Weighted clusters for the spin-1/2 Heisenberg model on the J₁–J₂–J₃ honeycomb lattice, J = (1, 0.3, 0.5)

Spins 1/2 sit on the infinite J₁–J₂–J₃ honeycomb lattice. Its 2D cell has two sites (A1, A2), and A2(−1,0) is A2 shifted by (−1,0) cells. Each cell's twelve bonds form three symmetry classes:
class 1, J₁ = 1: A1–A2, A1–A2(−1,0), A1–A2(0,−1) (first neighbours, making a connected net)
class 2, J₂ = 0.3: A1–A1(1,0), A1–A1(0,1), A1–A1(1,−1), A2–A2(1,0), A2–A2(0,1), A2–A2(1,−1) (second neighbours, making separate nets)
class 3, J₃ = 0.5: A1–A2(1,−1), A1–A2(−1,1), A1–A2(−1,−1) (third neighbours, making separate nets)
H = Σ J Sᵢ·Sⱼ counts each bond once, with ħ = 1. Bound the ground-state energy per site, e.

Bounds are rounded outwards (lower ones down, upper ones up). Unless stated otherwise, gaps and percentages come from the printed numbers.

Let c₁, c₂, c₃ be the means of ⟨S·S⟩ over each class. Then e = 1.5 c₁ + 0.9 c₂ + 0.75 c₃. Adding angular momenta shows 3c₁ ≥ −5/4 on a three-arm star (A1, A2, A2(−1,0), A2(0,−1)), 3c₁ + 3c₃ ≥ −2 on a six-arm star (A1, A2, A2(−1,0), A2(0,−1), A2(1,−1), A2(−1,1), A2(−1,−1)) and 4c₁ + 4c₂ + 2c₃ ≥ −3/2 on a 5-site simplex (A1, A2, A1(1,0), A2(0,−1), A2(1,−1)). Multiplying by 0.1, 0.1 and 0.225 and summing gives e ≥ −0.6625.

Any state bounds e from above. These repeat a unit along the given cell vectors, perhaps with commuting or disjoint gates on top, so that interval arithmetic can evaluate them on the infinite lattice.
optimized unit | repeated by | e ≤
two unentangled spins | (1,0) (0,1) | −0.3375 + 10⁻⁶
two spins with 12 commuting gates exp(−iθSᶻSᶻ), one a bond, in local axes | (1,0) (0,1) | −0.4817
one 16-site cluster | (3,−2) (1,2) | −0.4844
one 16-site cluster joined by three 4-site gates | (3,−2) (1,2) | −0.5086

For Anderson's cluster bound, spread one cell's total couplings, 3 for c₁, 1.8 for c₂ and 1.5 for c₃, over the matching terms in a cluster, to make an operator W. Averaged over its symmetry copies, ⟨W⟩ = 2e in the ground state, so e ≥ λ/2 for its lowest eigenvalue λ. The weights can be tuned, and other terms added with weights that cancel over equivalent places, since neither changes that average. These are six of 50 clusters tried with tuned weights, each the best trade-off of bound and simplicity in its size range, except IV, picked as a weaker contrast:
I, A1 with four of its twelve neighbours: A1, A2, A2(−1,0), A2(0,−1), A2(−1,−1)
II, A1 with six of its twelve neighbours: A1, A2, A2(−1,0), A2(0,−1), A2(1,−1), A2(−1,1), A2(−1,−1)
III, a tetrahedron with seven of its 20 neighbours: A1, A2, A1(1,0), A1(1,−1), A1(0,1), A2(0,1), A2(−1,1), A2(1,0), A2(−1,0), A1(1,1), A1(−1,1)
IV, a 6-site simplex with six of its 18 neighbours: A1, A2, A1(1,0), A2(0,−1), A1(1,−1), A2(1,−1), A1(0,1), A1(0,−1), A2(1,0), A2(−1,0), A1(2,−1), A2(1,−2)
V, A1 with its twelve neighbours: A1, A2, A2(−1,0), A2(0,−1), A2(1,−1), A2(−1,1), A2(−1,−1), A1(1,0), A1(−1,0), A1(0,1), A1(0,−1), A1(1,−1), A1(−1,1)
VI, a square with twelve of its 24 neighbours: A1, A1(1,0), A2(0,1), A2(−1,1), A2, A1(0,1), A1(1,−1), A2(−1,2), A2(1,0), A2(−1,0), A1(1,1), A1(−1,1), A2(0,−1), A1(0,2), A2(1,−1), A1(−1,2)

The table has certified lower bounds on e, with the number of free weights in brackets. The gap is from a row's best bound to the best trial state's energy, relative to that energy's magnitude, 0.5086.
cluster | sites | bonds by class | equal weights | tuned weights | added pair terms | added four-site terms | gap | seconds
I | 5 | 3+5+1 | −0.7783 | −0.7123 (3) | none free | −0.6828 (4) | 34% | <0.1
II | 7 | 3+9+3 | −0.6524 | −0.5904 (1) | none free | none free | 16% | <0.1
III | 11 | 11+16+7 | −0.6640 | −0.5540 (16) | −0.5529 (24) | not run | 8.7% | 2
IV | 12 | 12+18+9 | −0.6614 | −0.6001 (3) | none free | −0.5875 (13) | 16% | 0.9
V | 13 | 15+21+9 | −0.6174 | −0.5518 (7) | −0.5516 (10) | −0.5496 (157)* | 8.1% | 45
VI | 16 | 19+28+12 | −0.6174 | −0.5474 (15) | −0.5442 (26) | not run | 7.0% | 42
A * marks a search that stopped early. On VI, tuned weights close 64% of the gap from −0.6174 and added pair terms 2.9%. The 11 sites of III beat the 12 of IV by 0.0346.

Number the sites of VI from 1 to 16. Each row's terms share its weight evenly.
for | terms | equal weight | mean in a ground state of that W | tuned weight
c₁ | 1–5, 2–5, 3–6, 4–6 | 12/19 | −0.352 | 1.663
c₁ | 1–10, 2–9, 3–11, 4–12 | 12/19 | −0.261 | 0.284
c₁ | 1–13, 2–15, 3–14, 4–16 | 12/19 | −0.382 | 0.199
c₁ | 5–6 | 3/19 | −0.275 | 0.743
c₁ | 7–13, 7–15, 8–14, 8–16 | 12/19 | −0.470 | 0.046
c₁ | 9–11, 10–12 | 6/19 | −0.602 | 0.065
c₂ | 1–2, 3–4 | 9/70 | 0.207 | 0.158
c₂ | 1–6, 2–6, 3–5, 4–5 | 9/35 | 0.151 | 0.287
c₂ | 1–7, 2–7, 3–8, 4–8 | 9/35 | 0.214 | 0.29
c₂ | 1–12, 2–11, 3–9, 4–10 | 9/35 | 0.179 | 0.404
c₂ | 5–9, 5–10, 6–11, 6–12 | 9/35 | 0.179 | 0.519
c₂ | 5–13, 5–15, 6–14, 6–16 | 9/35 | 0.201 | 0.021
c₂ | 9–15, 10–13, 11–14, 12–16 | 9/35 | 0.089 | 0.067
c₂ | 13–15, 14–16 | 9/70 | 0.246 | 0.054
c₃ | 1–4, 2–3 | 0.25 | −0.210 | 0.104
c₃ | 1–15, 2–13, 3–16, 4–14 | 0.5 | −0.321 | 0.116
c₃ | 5–7, 6–8 | 0.25 | −0.245 | 0.405
c₃ | 5–11, 5–12, 6–9, 6–10 | 0.5 | −0.241 | 0.875
Equal weights let c₁ be −0.602 on 9–11 but −0.261 on the equivalent 1–10. Tuning gives these two terms the weights 0.033 and 0.071, and both means become −0.367 in a mixture of the tuned W's lowest states. For total Sᶻ = 0, 1, 2, 3, 4, W's lowest levels are −1.0947, −1.0947, −1.0909, −1.0780, −1.0448, and no other sector goes below the least of them. With these rounded weights, interval Cholesky factorization proves W ≥ −1.0948, so e ≥ −0.5474.

That optimum still tells apart operators that the lattice makes equivalent. Added terms equalize the sets (a), (b) and (c) in turn, each the best of up to four tried, using nine of the eleven further free weights.
set | added terms | mean just before its turn | weight
(a) | S·S on 1–3, 2–4 | −0.209 | 0.02
(a) | S·S on 1–9, 2–10, 3–12, 4–11 | −0.166 | −0.11
(a) | S·S on 5–14, 5–16, 6–13, 6–15 | −0.157 | 0.17
(a) | S·S on 7–9, 7–10, 8–11, 8–12 | −0.209 | −0.05
(a) | S·S on 9–14, 10–16, 11–15, 12–13 | −0.176 | −0.03
(b) | S·S on 1–8, 2–8, 3–7, 4–7 | −0.219 | 0.1
(b) | S·S on 9–12, 10–11 | −0.290 | −0.05
(b) | S·S on 9–16, 10–14, 11–13, 12–15 | −0.260 | −0.05
(c) | S·S on 1–11, 2–12, 3–10, 4–9 | 0.170 | −0.11
(c) | S·S on 1–16, 2–14, 3–15, 4–13 | 0.176 | 0.07
(c) | S·S on 5–8, 6–7 | 0.173 | 0.03
(c) | S·S on 9–13, 10–15, 11–16, 12–14 | 0.173 | 0.01
The 18 earlier weights are now 1.67, 0.26, 0.27, 0.72, 0.07, 0.01, 0.15, 0.67, 0.32, 0.22, 0.11, 0.21, 0.07, 0.05, 0.19, 0.16, 0.42, 0.73. With this rounding, W ≥ −1.0888, so e ≥ −0.5444, a gain of 0.003. With unrounded weights, the three steps bring 60.5%, 33.2% and 6.3% of the gain. The table's −0.5442 comes from a separate certificate, with all 26 free weights tuned to seven decimals.

The best lower bound is the table's entry for VI with added pair terms, whose certificate isn't printed. So −0.5442 ≤ e ≤ −0.5086, which is 0.1711 to 0.2067 below the unentangled state's −0.3375. Diagonalizing 20 sites with periods (4,−2) (1,2) gives an uncertified −0.5397.
uncertified mean | optimum of cluster VI | best trial state | difference × coefficient in e
c₁ | −0.3623 | −0.3516 | 0.0161
c₂ | 0.1935 | 0.1785 | −0.0135
c₃ | −0.2330 | −0.1892 | 0.0329
The last column adds up to 0.0355, which differs from cluster VI's gap of 0.0356 owing to rounding.

Retuning cluster V, without added terms, at other values of J₃ gives these bounds, beside its uncertified means:
J₃ | e ≥ | c₁ | c₂ | c₃
−0.1 | −0.4594 | −0.28 | −0.03 | 0.10
0.1 | −0.4548 | −0.34 | 0.07 | −0.05
0.3 | −0.4896 | −0.37 | 0.16 | −0.17
0.7 | −0.6313 | −0.35 | 0.23 | −0.29
0.9 | −0.7238 | −0.33 | 0.23 | −0.32
1.3 | −0.9303 | −0.29 | 0.23 | −0.36
Used as a trial state at another J₃, the original ground state has energy e + (1.5 c₃)(J₃ − 0.5), which can't be below that row's bound. Since e ≤ −0.5086, J₃ = 1.3 gives c₃ ≥ (−0.9303 + 0.5086)/1.2 ≥ −0.352 and J₃ = 0.1 gives c₃ ≤ (−0.4548 + 0.5086)/(−0.6) ≤ −0.089.